A one-dimensional cluster A₃BC with contact forces

The real line holds three bosons A of mass 1, one particle B of mass 2 and one particle C of mass 5. H = Σpᵢ²/2mᵢ + Σgᵢⱼδ(xᵢ − xⱼ) over ten pairs (ħ = 1), where g(AA) = −2, g(AB) = −1, g(AC) = −4 and g(BC) = −2. Is A₃BC stable, and where is the bottom E of its spectrum?

Decimal bounds, including those on the margin of stability, are rounded outwards (lower ones down, upper ones up). Percentages come from the printed bounds.

A pair of reduced mass μ has the cusp exp(−κ|x|), with κ = −μg: κ(AA) = 2 × 1/2 = 1, κ(AB) = 1 × 2/3 = 2/3, κ(AC) = 4 × 5/6 = 10/3 and κ(BC) = 2 × 10/7 = 20/7. So A₂ is bound at −½ × 1 × 2 = −1, AB is bound at −½ × 2/3 × 1 = −1/3, AC is bound at −½ × 10/3 × 4 = −20/3 and BC is bound at −½ × 20/7 × 2 = −20/7.

Hall–Post: the internal kinetic energy is the sum of the pairs' relative ones with weights (mᵢ + mⱼ)/10, and each weight divides that pair's energy. That gives E ≥ −3 × 1/(1/5) − 3 × (1/3)/(3/10) − 3 × (20/3)/(3/5) − (20/7)/(7/10) = −8195/147 ≥ −55.7483.

Barta: E is at least the least Hψ/ψ of any positive ψ. The product ψ of the ten cusps cancels every δ, and decays in each gap at the rate a = Σκ of the pairs spanning it. With vᵢ = −∂ᵢ ln ψ/mᵢ, the ten orderings up to reflection have
ordering | a | v | Hψ/ψ = −Σ½mv² | probability, rounded to sum to 1
AAABC | 6, 10, 12, 90/7 | −6, −4, −2, −3/7, 18/7 | −313/7 | 0.0499
AAACB | 6, 10, 12, 34/7 | −6, −4, −2, 10/7, 17/7 | −39 | 0.1321
AABAC | 6, 10, 256/21, 90/7 | −6, −4, −23/21, −2/3, 18/7 | −923/21 | 0.0491
AABCA | 6, 10, 256/21, 6 | −6, −4, −23/21, 26/21, 6 | −3089/63 | 0.1053
AACAB | 6, 10, 200/21, 34/7 | −6, −4, 2/21, 14/3, 17/7 | −899/21 | 0.1665
AACBA | 6, 10, 200/21, 6 | −6, −4, 2/21, 37/21, 6 | −2969/63 | 0.1348
ABAAC | 6, 200/21, 256/21, 90/7 | −6, −37/21, −8/3, −2/3, 18/7 | −2609/63 | 0.0516
ABACA | 6, 200/21, 256/21, 6 | −6, −37/21, −8/3, 26/21, 6 | −2929/63 | 0.1105
ACAAB | 6, 256/21, 200/21, 34/7 | −6, −26/21, 8/3, 14/3, 17/7 | −2657/63 | 0.1365
BAAAC | 34/7, 200/21, 256/21, 90/7 | −17/7, −14/3, −8/3, −2/3, 18/7 | −779/21 | 0.0637
The least value, in AABCA, proves E ≥ −3089/63 ≥ −49.0318. The probabilities go as 1/Πa, and averaging with their unrounded values gives E ≤ −43.5784.

The v need not be a gradient. Squaring ∂ᵢ + mᵢvᵢ proves E ≥ −max Σ½mv² whenever the separation speeds of two neighbours, before and after their exchange, add up to at least −2g: 4 for AA, 2 for AB, 8 for AC and 4 for BC. The optimum rounds to this, with v reversed and negated in mirror images.
ordering | v | Σ½mv²
AAABC | −6.02, −4.02, −2.02, −0.17, 2.49 | 43.76975
AAACB | −6.24, −4.24, −2.24, 1.43, 2.77 | 43.75155
AABAC | −5.89, −3.89, −1.14, −0.99, 2.61 | 43.732
AABCA | −5.76, −3.76, −1.02, 1.19, 5.59 | 43.8623
AACAB | −6.05, −4.05, 0.04, 4.37, 2.78 | 43.78335
AACBA | −5.9, −3.9, 0.11, 1.9, 5.49 | 43.7203
ABAAC | −5.76, −2.08, −2.83, −0.83, 2.72 | 43.7601
ABACA | −5.6, −1.96, −2.7, 1.29, 5.74 | 43.80065
ACAAB | −5.88, −1.39, 2.52, 4.52, 2.88 | 43.80225
BAAAC | −3.01, −4.69, −2.69, −0.69, 2.82 | 43.79525
In AACBA, for instance, AA has 2 × 2 = 4, AC has 4.01 + 3.99 = 8 with ACABA, CB has 1.79 + 2.21 = 4 with AABCA and BA has 3.59 − 1.59 = 2 with AACAB. Hence E ≥ −43.8623.

For an upper bound, let the rate in a gap depend freely on the two groups that it separates: a = 5.9 for A–A₂BC, 5.4 for B–A₃C, 13.1 for C–A₃B, 9.9 for A₂–ABC, 9.8 for AB–A₂C, 12.3 for AC–A₂B and 12.3 for BC–A₃.
ordering | probability, rounded to sum to 1 | v | Σ½mv² | contacts Σga
AAABC | 0.0519 | −5.9, −4, −2.4, −0.4, 2.62 | 45.61 | −11.8 − 19.8 − 12.3 − 26.2 = −70.1
AAACB | 0.1258 | −5.9, −4, −2.4, 1.38, 2.7 | 40.34 | −11.8 − 19.8 − 49.2 − 10.8 = −91.6
AABAC | 0.0519 | −5.9, −4, −1.2, −0.8, 2.62 | 44.33 | −11.8 − 9.9 − 12.3 − 52.4 = −86.4
AABCA | 0.1151 | −5.9, −4, −1.2, 1.28, 5.9 | 48.35 | −11.8 − 9.9 − 24.6 − 23.6 = −69.9
AACAB | 0.1579 | −5.9, −4, 0.02, 4.4, 2.7 | 42.38 | −11.8 − 39.6 − 39.2 − 5.4 = −96
AACBA | 0.1445 | −5.9, −4, 0.02, 1.95, 5.9 | 46.61 | −11.8 − 39.6 − 19.6 − 5.9 = −76.9
ABAAC | 0.0524 | −5.9, −1.95, −2.5, −0.8, 2.62 | 41.81 | −5.9 − 9.8 − 24.6 − 52.4 = −92.7
ABACA | 0.1163 | −5.9, −1.95, −2.5, 1.28, 5.9 | 45.83 | −5.9 − 9.8 − 49.2 − 23.6 = −88.5
ACAAB | 0.1270 | −5.9, −1.28, 2.5, 4.4, 2.7 | 41.60 | −23.6 − 49.2 − 19.6 − 5.4 = −97.8
BAAAC | 0.0572 | −2.7, −4.4, −2.5, −0.8, 2.62 | 37.58 | −5.4 − 19.6 − 24.6 − 52.4 = −102
The unrounded entries give E ≤ −43.6814, and sums of 3, 8 and 24 such functions, with identical particles told apart and then symmetrized, give −43.7000, −43.7186 and −43.7230 (2.3 s).

Against E ≤ −43.7230, relative gaps are 28% for Hall–Post, 12% for Barta and 0.13% for the unrounded v, whose bound is −43.7800 (30 ms). Uncertified, the optimum's multipliers (and the trial state) give probability 0.152 (0.155) to AACAB, 0.154 (0.149) to AACBA and 0.120 (0.124) to ACAAB, the trial state's three likeliest orderings, while ⟨δ⟩ is 2.93 (2.91) for AA, 2.78 (2.76) for AB, 4.44 (4.44) for AC and 4.17 (4.19) for BC.

The same bound on the fragments gives thresholds of at least −33.6157 for B + A₃C, at least −24.7697 for A + A₂BC, at least −17.8729 for AB + A₂C, at least −12.4617 for A₂ + ABC, at least −8.8339 for AC + A₂B, −48/7 for BC + A₃ and at least −6.5009 for C + A₃B. So A₃BC is stable, by at least 10.1073, or about 23% of |E|.